Closed-walk bounds for the Kitaev model on a bond-depleted hyperoctagon lattice, K = (3, 3, 2, 3)

Spins 1/2, with their three Pauli matrices Γ, sit on an infinite hyperoctagon lattice with 1/12 of its bonds removed. Its 3D cell has eight sites (A1 to A4, B1, B2, C1, C2), and B2(0,0,1) is B2 shifted by (0,0,1) cells. Each cell's eleven bonds form four symmetry classes:
class 1, K₁ = 3: A1–A2, A3–A4 (making dimers)
class 2, K₂ = 3: A1–B1, A2–B2(0,0,1), A3–B1(0,−1,0), A4–B2(−1,−1,0) (making three-site paths)
class 3, K₃ = 2: A1–C1, A2–C2, A3–C1, A4–C2(−1,0,−1) (making three-site paths)
class 4, K₄ = 3: B1–B2 (making dimers)
A site uses a different Γ for each of its bonds in H = Σ K ΓᵢΓⱼ. Bound the ground-state energy per site, e, without assuming a flux sector.

Bounds are rounded outwards (lower ones down, upper ones up). Gaps come from the printed bounds.

Kitaev's mapping turns H into free Majorana fermions with conserved bond signs uᵢⱼ = −uⱼᵢ = ±1. For the best signs, e = −⟨|ε|⟩/2, averaged over the eigenvalues ε of Mᵢⱼ = iKuᵢⱼ. Row sums show |ε| ≤ 9. The moments μₙ = ⟨εⁿ⟩ count closed walks, and odd loops cancel against their reverses. Let w₁, w₂, w₃, w₄ be the mean product of iu around these loops, from −1 (π flux) to 1:
w₁: A1–B1–A3(0,1,0)–A4(0,1,0)–B2(−1,0,0)–A2(−1,0,−1)–C2(−1,0,−1)–A4–A3–C1, two decagons a cell
w₂: A1–B1–B2–A2(0,0,−1)–C2(0,0,−1)–A4(1,0,0)–B2(0,−1,0)–B1(0,−1,0)–A3–C1, one decagon a cell
w₃: A1–A2–B2(0,0,1)–A4(1,1,1)–A3(1,1,1)–B1(1,0,1)–B2(1,0,1)–A2(1,0,0)–A1(1,0,0)–B1(1,0,0)–A3(1,1,0)–A4(1,1,0)–B2–B1, one 14-site loop a cell
w₄: A1–B1–B2–A4(1,1,0)–A3(1,1,0)–B1(1,0,0)–A1(1,0,0)–C1(1,0,0)–A3(1,0,0)–A4(1,0,0)–B2(0,−1,0)–B1(0,−1,0)–A3–C1, four 14-site loops a cell
With ΣK² = 22 at A1, 27 at B1 and 8 at C1,
  μ₂ = 79/4
  μ₄ = 2891/4
  μ₆ = 124225/4
  μ₈ = 5744675/4
  μ₁₀ = 276819739/4 + 58320w₁ + 29160w₂
  μ₁₂ = 13687911821/4 + 9237888w₁ + 4968864w₂
  μ₁₄ = 688850814409/4 + 946790208w₁ + 540223992w₂ + (33480783/2)w₃ + 13226976w₄

Cauchy–Schwarz gives e ≥ −√μ₂/2 ≥ −2.2221. An even polynomial that touches t = |ε| from above at 5/2 and 13/2 uses more:
  1643525 + 386364t² − 7248t⁴ + 64t⁶ − 1516320t = (2t − 5)²(2t − 13)²(389 + 72t + 4t²) ≥ 0.
Averaging gives 1516320⟨|ε|⟩ ≤ 6023322 for any flux. So e ≥ −37181/18720 > −1.9862.

For a trial sector, take u = 1 along each bond as listed, but −1 on A3–A4, repeated in every cell. Then w₁ = 1, w₂ = 1, w₃ = 1 and w₄ = 1, and this sector has μ₄ = 2891/4 and μ₆ = 124225/4. Hölder's inequality gives e ≤ −√(μ₂³/μ₄)/2 ≤ −1.6324, and polynomials under |ε| of degree 8, 12, 16, 20 and 32 give −1.7897, −1.8425, −1.8702, −1.8818 and −1.8998. An uncertified band sum is −1.9098.

Any even polynomial above |ε| on [0, 9] bounds e from below once every loop is given its worst flux. A linear program picks one of each degree, and Sturm's theorem checks it. The last two columns describe the uncertified optimum, and like the gap they use the loop relations.
degree | loop types | e ≥ | with loop relations | relative gap to −1.8998 | touches at t | w₁, w₂, w₃, w₄
2 | 0 | −2.2221 | −2.2221 | 17% | 4.4 | –
4 | 0 | −2.1045 | −2.1045 | 11% | 3.8, 9.0 | –
6 | 0 | −1.9854 | −1.9854 | 4.5% | 2.5, 6.7 | –
8 | 0 | −1.9688 | −1.9688 | 3.6% | 2.3, 6.4, 9.0 | –
10 | 2 | −1.9393 | −1.9393 | 2.1% | 1.7, 5.1, 7.1 | 1, 1
12 | 2 | −1.9345 | −1.9345 | 1.8% | 1.6, 4.8, 7.0, 9.0 | 1, 1
14 | 4 | −1.9268 | −1.9268 | 1.4% | 1.4, 4.2, 6.2, 7.3 | 1, 1, 1, 1
16 | 8 | −1.9253 | −1.9248 | 1.3% | 1.4, 4.0, 5.9, 7.2, 9.0 | 1, 1, 1, 1
18 | 18 | −1.9216 | −1.9202 | 1.1% | 1.2, 3.4, 5.1, 6.6, 7.4 | 1, 1, −1, 1
20 | 28 | −1.9210 | −1.9194 | 1.0% | 1.2, 3.2, 5.0, 6.5, 7.3, 9.0 | 1, 1, −1, 1
The 348 loop relations at degree 20 are among the linear inequalities that follow when two loops' signs fix that of a third.

The best lower bound is the table's entry for degree 20 with loop relations, from a separate polynomial that isn't printed. So −1.9194 ≤ e ≤ −1.8998. The 0.0196 between the bounds is too wide for this energy argument to fix the sign of w₁, w₂ or w₃. Only w₁, w₂ and w₃ were tested in this way.